Blume–Capel model on the two-layer bcc(110) film, with J₁, J₁′, h and D

The infinite two-layer bcc(110) film consists of the integer points (x, y, z) with z = 0 or 1 and x + y + z even, with metric R² = x² + 2y² + 2z². Each site has a spin S = 0 or ±1, and H = Σ J SᵢSⱼ + Σ D Sᵢ² − Σ h Sᵢ, counting each pair once, with couplings labelled by symmetry class.

class | R² | example | pairs per site
1 | 3 | (0,0,0) to (1,1,0), Δz = 0 | 2
1′ | 3 | (0,0,0) to (1,0,1), Δz = ±1 | 1

Bound the ground-state energy per site, E₀, for (J₁, J₁′, h, D) = (5, −1, 2, 4), (−4, 3, 1, 4) and (3, 1, 4, 2).

With spatial averages M = ⟨S⟩, Q = ⟨S²⟩ and C = ⟨SᵢSⱼ⟩, the energy per site is E = 2J₁C₁ + J₁′C₁′ − hM + DQ. An inequality that holds in every state of a small cluster can be averaged over all the cluster's symmetry images. That makes it a linear constraint on these moments in any configuration, periodic or not. Below, a, b, c, … are the values on a cluster's sites, in order, and brackets give the classes of their pairs. Each step adds a constraint that the last optimum violates, and minimizes E again. The steps were picked from a wider search, with the final certificate known.

For (5, −1, 2, 4), E = −2M + 4Q + 10C₁ − C₁′. Term by term, E ≥ −13 at the moments (M, Q, C₁, C₁′) = (1, 0, −1, 1).
On the site a (0,0,0), the integer N = a has ⟨N⟩ = M and ⟨N²⟩ = Q, so N(N−1) ≥ 0 gives L₁ = −M + Q ≥ 0. It was −1 at the last optimum; now linear programming gives E ≥ −11 at (0, 0, −1, 1).
On (0,0,0), (1,1,0) [in class 1], (a+b)(a+b−1) ≥ 0 gives L₂ = −M + Q + C₁ ≥ 0. It was −1; now E ≥ −9 at (−1, 0, −1, 1).
On the sites of L₂, (a+b)(a+b+1) ≥ 0 gives L₃ = M + Q + C₁ ≥ 0. It was −2; now E ≥ −7 at (0, 1, −1, 1).
The certificate is E + 7 = 3L₂ + L₃ + 6(1 + C₁) + (1 − C₁′), in which no term is negative. From above, a search of periodic cells suggests S = −1 where y ≡ 0 mod 2; otherwise S = +1 (4-site cell). Per cell SᵢSⱼ sums to −8 over 8 and 4 over 4 pairs, which matches the optimum, so E₀ = −7.
Relative to the ordering energy (a uniformly random configuration’s energy minus this one’s), 8/3 + 7 = 29/3, the gap went 62%, 41%, 21%, 0, and dropping one constraint reopens it to 31% (L₂) or 21% (L₃). For general couplings the multipliers are (h + D)/2 on L₂, (D − h)/2 on L₃, 2J₁ − D on (1 + C₁) and −J₁′ on (1 − C₁′). Varying J₁′ alone, the proof holds for J₁′ ≤ 0. Above 0 the structure is beaten by S = −1 where x ≡ 0 mod 2; otherwise S = +1 (4-site cell), with moments (0, 1, −1, −1).

For (−4, 3, 1, 4), E = −M + 4Q − 8C₁ + 3C₁′. With L₁ to L₃, E ≥ −11 at (0, 0, 1, −1).
On the sites of L₂, (a−b)(a−b−1) ≥ 0 gives L₄ = Q − C₁ ≥ 0. It was −1; now E ≥ −8 at (1, 1, 1, −1).
On (0,0,0), (1,0,1) [in class 1′], (a+b)(a+b−1) ≥ 0 gives L₅ = −M + Q + C₁′ ≥ 0. It was −1; now E ≥ −7 at (0, 1, 1, −1).
The certificate is E + 7 = 3L₄ + L₅ + 5(1 − C₁) + 2(1 + C₁′). Take S = −1 where z ≡ 1 mod 2; otherwise S = +1 (2-site cell). Per cell SᵢSⱼ sums to 4 over 4 and −2 over 2 pairs, which matches the optimum, so E₀ = −7.
Relative to the ordering energy, 8/3 + 7 = 29/3, the gap went 41%, 10%, 0, and dropping one constraint reopens it to 31% (L₄) or 10% (L₅). As M = L₄ − L₅ − (1 − C₁) + (1 + C₁′), any configuration within ε of E₀ has −ε ≤ M ≤ (1/2)ε.

For (3, 1, 4, 2), E = −4M + 2Q + 6C₁ + C₁′. With L₁ to L₅, E ≥ −5 at (0, 1, −1, −1).
The certificate is E + 5 = 4L₂ + 2(1 − Q) + 2(1 + C₁) + (1 + C₁′). Take S = −1 where x ≡ 0 mod 2; otherwise S = +1 (4-site cell). Per cell SᵢSⱼ sums to −8 over 8 and −4 over 4 pairs, which matches the optimum, so E₀ = −5.
Relative to the ordering energy, 4/3 + 5 = 19/3, dropping one constraint reopens the gap to 47% (L₂). The simpler choice of S = +1 everywhere has moments (1, 1, 1, 1), so the certificate's nonzero terms are L₂ = 1, 1 + C₁ = 2 and 1 + C₁′ = 2, and it lies 4·1 + 2·2 + 2 = 10 above the lower bound.

The searches whose results were kept took 0.3 s.